Three Coulomb attractions of strengths 4, 1 and 1 between masses 1, 2 and 12

In the 3D continuum (ħ = 1), three particles with masses 1, 2 and 12 have
H = p₁²/2 + p₂²/4 + p₃²/24 − 4/r₁₂ − 1/r₁₃ − 1/r₂₃.
E is the bottom of the spectrum at zero total momentum.

Final and intermediate bounds are rounded outwards (lower ones down, upper ones up), with their coefficients rounded in the safe direction and the minima after the result to the nearest. Gaps come from the printed bounds.

1. Pairs. If the momentum k is conjugate to a separation r, then ak² − g/r is a hydrogen atom, so at least −g²/(4a). A sum of such terms is at least the sum of their minima. If each particle splits its kinetic energy equally among its pairs, they get a = 3/8, 13/48, 7/48, and E ≥ −(16/(3/8) + 1/(13/48) + 1/(7/48))/4 = −3632/273 ≥ −13.305.

2. Pairs at zero total momentum. Each of these momenta is conjugate to its pair's separation, and is squared using p₁ + p₂ + p₃ = 0:
k₁₂ = 0.65p₁ − 0.35p₂, k₁₂² = 0.65p₁² + 0.35p₂² − 0.2275p₃²
k₁₃ = p₁/2 − p₃/2, k₁₃² = p₁²/2 − p₂²/4 + p₃²/2
k₂₃ = p₂/3 − 2p₃/3, k₂₃² = −2p₁²/9 + p₂²/3 + 2p₃²/3
The kinetic energy is at least 0.686k₁₂² + 0.178k₁₃² + 0.163k₂₃², term by term:
p₁²: 0.65·0.686 + (1/2)·0.178 − (2/9)·0.163 ≤ 1/2
p₂²: 0.35·0.686 − (1/4)·0.178 + (1/3)·0.163 ≤ 1/4
p₃²: −0.2275·0.686 + (1/2)·0.178 + (2/3)·0.163 ≤ 1/24
So E ≥ −(16/0.686 + 1/0.178 + 1/0.163)/4 ≥ −8.770.

3. Local energy. The positive ψ = exp(−8r₁₂/3 − 12r₁₃/13 − 12r₂₃/7) cancels every 1/r, and by Barta's inequality E is at least the least value of
Hψ/ψ = −16/3 − 6/13 − 6/7 − (32/13)·cos θ₁ − (16/7)·cos θ₂ − (12/91)·cos θ₃,
where θᵢ is the triangle's angle at i. With unit vectors eᵢ along the opposite sides, taken round the triangle, Σ wᵢ cos θᵢ = w₁w₂w₃(Σ 1/wᵢ² − |Σ eᵢ/wᵢ|²)/2. Here that vector's length is at least 91/12 − 13/32 − 7/16 ≥ 0, so the cosine terms are largest on a line with particle 3 in the middle, where they give 32/13 + 16/7 − 12/91 = 60/13. So E ≥ −11.268.

4. A trial state. Any state's mean energy bounds E from above. Put r₁₂ = x + y, r₁₃ = x + z, r₂₃ = y + z, with volume r₁₂r₁₃r₂₃ dx dy dz. For the weight exp(−αx − βy − γz), let Π = αβγ. In units of 1/Π³, the overlap (the integral of 1) is 2(α + β + γ)(αβ + αγ + βγ) − 4Π, and the integral of 1/r₁₂ is 2α²β² + (α + β + γ)Π. By parts, ψ = e^(−F) has ⟨p²⟩ = ⟨∇²F⟩/2. Take ψ = exp(−5r₁₂/2 − 3r₁₃/2 − 5r₂₃/2).
ψ² has (α, β, γ) = (8, 10, 8), Π = 640 and overlap 2·26·224 − 4·640 = 9088. 1/r₁₂ gives 2·80² + 16640 = 29440, 1/r₁₃ gives 2·64² + 16640 = 24832 and 1/r₂₃ gives 2·80² + 16640 = 29440.
Then p₁² gives (5/2)·29440 + (3/2)·24832 = 110848, p₂² gives (5/2)·29440 + (5/2)·29440 = 147200 and p₃² gives (3/2)·24832 + (5/2)·29440 = 110848. The kinetic energy is (1/2)·110848 + (1/4)·147200 + (1/24)·110848 = 290528/3 and the net attraction is 4·29440 + 24832 + 29440 = 172032.
Multiplying the exponents by λ gives ⟨H⟩ ≤ 10.657λ² − 18.929λ. At λ ≈ 0.8881, E ≤ −18.929²/(4·10.657) ≤ −8.405.

Result: −8.770 ≤ E ≤ −8.405. Relative to the trial state's total binding, 8.405, the gaps are 58.3% (equal shares), 4.3% (tuned shares) and 34.1% (local energy). A large basis gives −8.463 (uncertified), 0.307 above the lower bound and 0.058 below the upper.

Since ⟨k²⟩ ≥ ⟨1/r⟩², step 2 also shows that the true ground state has Σ a(⟨1/r⟩ − g/(2a))² ≤ 8.770 − 8.405 = 0.365. Hence
⟨1/r₁₂⟩ lies within √(0.365/0.686) of 4/(2·0.686), so between 2.18 and 3.65; the trial state has 2.88.
⟨1/r₁₃⟩ lies within √(0.365/0.178) of 1/(2·0.178), so between 1.37 and 4.25; the trial state has 2.43.
⟨1/r₂₃⟩ lies within √(0.365/0.163) of 1/(2·0.163), so between 1.57 and 4.57; the trial state has 2.88.

Second case. Three particles with masses 1, 2 and 12 have
H = p₁²/2 + p₂²/4 + p₃²/24 − 4/r₁₂ − 2/r₁₃ − 1/r₂₃.

1. Pairs. If each particle splits its kinetic energy equally among its pairs, they get a = 3/8, 13/48, 7/48, and E ≥ −(16/(3/8) + 4/(13/48) + 1/(7/48))/4 = −4388/273 ≥ −16.074.

2. Pairs at zero total momentum.
k₁₂ = 0.58p₁ − 0.42p₂, k₁₂² = 0.58p₁² + 0.42p₂² − 0.2436p₃²
k₁₃ = 0.6p₁ − 0.4p₃, k₁₃² = 0.6p₁² − 0.24p₂² + 0.4p₃²
k₂₃ = p₂/2 − p₃/2, k₂₃² = −p₁²/4 + p₂²/2 + p₃²/2
The kinetic energy is at least 0.606k₁₂² + 0.303k₁₃² + 0.136k₂₃², term by term:
p₁²: 0.58·0.606 + 0.6·0.303 − (1/4)·0.136 ≤ 1/2
p₂²: 0.42·0.606 − 0.24·0.303 + (1/2)·0.136 ≤ 1/4
p₃²: −0.2436·0.606 + 0.4·0.303 + (1/2)·0.136 ≤ 1/24
So E ≥ −(16/0.606 + 4/0.303 + 1/0.136)/4 ≥ −11.740.

3. Local energy. The positive ψ = exp(−8r₁₂/3 − 24r₁₃/13 − 12r₂₃/7) cancels every 1/r, and by Barta's inequality E is at least the least value of
Hψ/ψ = −16/3 − 24/13 − 6/7 − (64/13)·cos θ₁ − (16/7)·cos θ₂ − (24/91)·cos θ₃,
where θᵢ is the triangle's angle at i. With unit vectors eᵢ along the opposite sides, taken round the triangle, Σ wᵢ cos θᵢ = w₁w₂w₃(Σ 1/wᵢ² − |Σ eᵢ/wᵢ|²)/2. Here that vector's length is at least 91/24 − 13/64 − 7/16 ≥ 0, so the cosine terms are largest on a line with particle 3 in the middle, where they give 64/13 + 16/7 − 24/91 = 632/91. So E ≥ −14.982.

4. A trial state. Take ψ = exp(−2r₁₂ − 2r₁₃ − 5r₂₃/2).
ψ² has (α, β, γ) = (8, 9, 9), Π = 648 and overlap 2·26·225 − 4·648 = 9108. 1/r₁₂ gives 2·72² + 16848 = 27216, 1/r₁₃ gives 2·72² + 16848 = 27216 and 1/r₂₃ gives 2·81² + 16848 = 29970.
Then p₁² gives 2·27216 + 2·27216 = 108864, p₂² gives 2·27216 + (5/2)·29970 = 129357 and p₃² gives 2·27216 + (5/2)·29970 = 129357. The kinetic energy is (1/2)·108864 + (1/4)·129357 + (1/24)·129357 = 737289/8 and the net attraction is 4·27216 + 2·27216 + 29970 = 193266.
Multiplying the exponents by λ gives ⟨H⟩ ≤ 10.1188λ² − 21.2193λ. At λ ≈ 1.049, E ≤ −21.2193²/(4·10.1188) ≤ −11.124.

Result: −11.740 ≤ E ≤ −11.124. Relative to the trial state's total binding, 11.124, the gaps are 44.5% (equal shares), 5.5% (tuned shares) and 34.7% (local energy). A large basis gives −11.215 (uncertified).

Since ⟨k²⟩ ≥ ⟨1/r⟩², step 2 also shows that the true ground state has Σ a(⟨1/r⟩ − g/(2a))² ≤ 11.740 − 11.124 = 0.616. Hence
⟨1/r₁₂⟩ lies within √(0.616/0.606) of 4/(2·0.606), so between 2.29 and 4.31; the trial state has 3.13.
⟨1/r₁₃⟩ lies within √(0.616/0.303) of 2/(2·0.303), so between 1.87 and 4.73; the trial state has 3.13.
⟨1/r₂₃⟩ lies within √(0.616/0.136) of 1/(2·0.136), so between 1.54 and 5.81; the trial state has 3.45.

Third case. Three particles with masses 1, 2 and 12 have
H = p₁²/2 + p₂²/4 + p₃²/24 − 4/r₁₂ − 4/r₁₃ − 1/r₂₃.

1. Pairs. If each particle splits its kinetic energy equally among its pairs, they get a = 3/8, 13/48, 7/48, and E ≥ −(16/(3/8) + 16/(13/48) + 1/(7/48))/4 = −7412/273 ≥ −27.16.

2. Pairs at zero total momentum.
k₁₂ = 0.47p₁ − 0.53p₂, k₁₂² = 0.47p₁² + 0.53p₂² − 0.2491p₃²
k₁₃ = 2p₁/3 − p₃/3, k₁₃² = 2p₁²/3 − 2p₂²/9 + p₃²/3
k₂₃ = 3p₂/4 − p₃/4, k₂₃² = −3p₁²/16 + 3p₂²/4 + p₃²/4
The kinetic energy is at least 0.503k₁₂² + 0.423k₁₃² + 0.103k₂₃², term by term:
p₁²: 0.47·0.503 + (2/3)·0.423 − (3/16)·0.103 ≤ 1/2
p₂²: 0.53·0.503 − (2/9)·0.423 + (3/4)·0.103 ≤ 1/4
p₃²: −0.2491·0.503 + (1/3)·0.423 + (1/4)·0.103 ≤ 1/24
So E ≥ −(16/0.503 + 16/0.423 + 1/0.103)/4 ≥ −19.84.

3. Local energy. The positive ψ = exp(−8r₁₂/3 − 48r₁₃/13 − 12r₂₃/7) cancels every 1/r, and by Barta's inequality E is at least the least value of
Hψ/ψ = −16/3 − 96/13 − 6/7 − (128/13)·cos θ₁ − (16/7)·cos θ₂ − (48/91)·cos θ₃,
where θᵢ is the triangle's angle at i. With unit vectors eᵢ along the opposite sides, taken round the triangle, Σ wᵢ cos θᵢ = w₁w₂w₃(Σ 1/wᵢ² − |Σ eᵢ/wᵢ|²)/2. Here that vector's length is at least 91/48 − 13/128 − 7/16 ≥ 0, so the cosine terms are largest on a line with particle 3 in the middle, where they give 128/13 + 16/7 − 48/91 = 1056/91. So E ≥ −25.18.

4. A trial state. Take ψ = exp(−2r₁₂ − 7r₁₃/2 − 3r₂₃).
ψ² has (α, β, γ) = (11, 10, 13), Π = 1430 and overlap 2·34·383 − 4·1430 = 20324. 1/r₁₂ gives 2·110² + 48620 = 72820, 1/r₁₃ gives 2·143² + 48620 = 89518 and 1/r₂₃ gives 2·130² + 48620 = 82420.
Then p₁² gives 2·72820 + (7/2)·89518 = 458953, p₂² gives 2·72820 + 3·82420 = 392900 and p₃² gives (7/2)·89518 + 3·82420 = 560573. The kinetic energy is (1/2)·458953 + (1/4)·392900 + (1/24)·560573 = 8425409/24 and the net attraction is 4·72820 + 4·89518 + 82420 = 731772.
Multiplying the exponents by λ gives ⟨H⟩ ≤ 17.274λ² − 36.005λ. At λ ≈ 1.042, E ≤ −36.005²/(4·17.274) ≤ −18.76.

Result: −19.84 ≤ E ≤ −18.76. Relative to the trial state's total binding, 18.76, the gaps are 44.8% (equal shares), 5.8% (tuned shares) and 34.2% (local energy). A large basis gives −18.93 (uncertified).

In the trial state at λ = 1.042, ⟨p₁²⟩ ≈ 24.519, ⟨p₂²⟩ ≈ 20.990 and ⟨p₃²⟩ ≈ 29.947. The pair terms of step 2 then average:
12: 0.503·15.189 − 4·3.7334 ≈ −7.29, against the minimum −7.95
13: 0.423·21.664 − 4·4.5895 ≈ −9.19, against the minimum −9.46
23: 0.103·18.632 − 4.2256 ≈ −2.31, against the minimum −2.43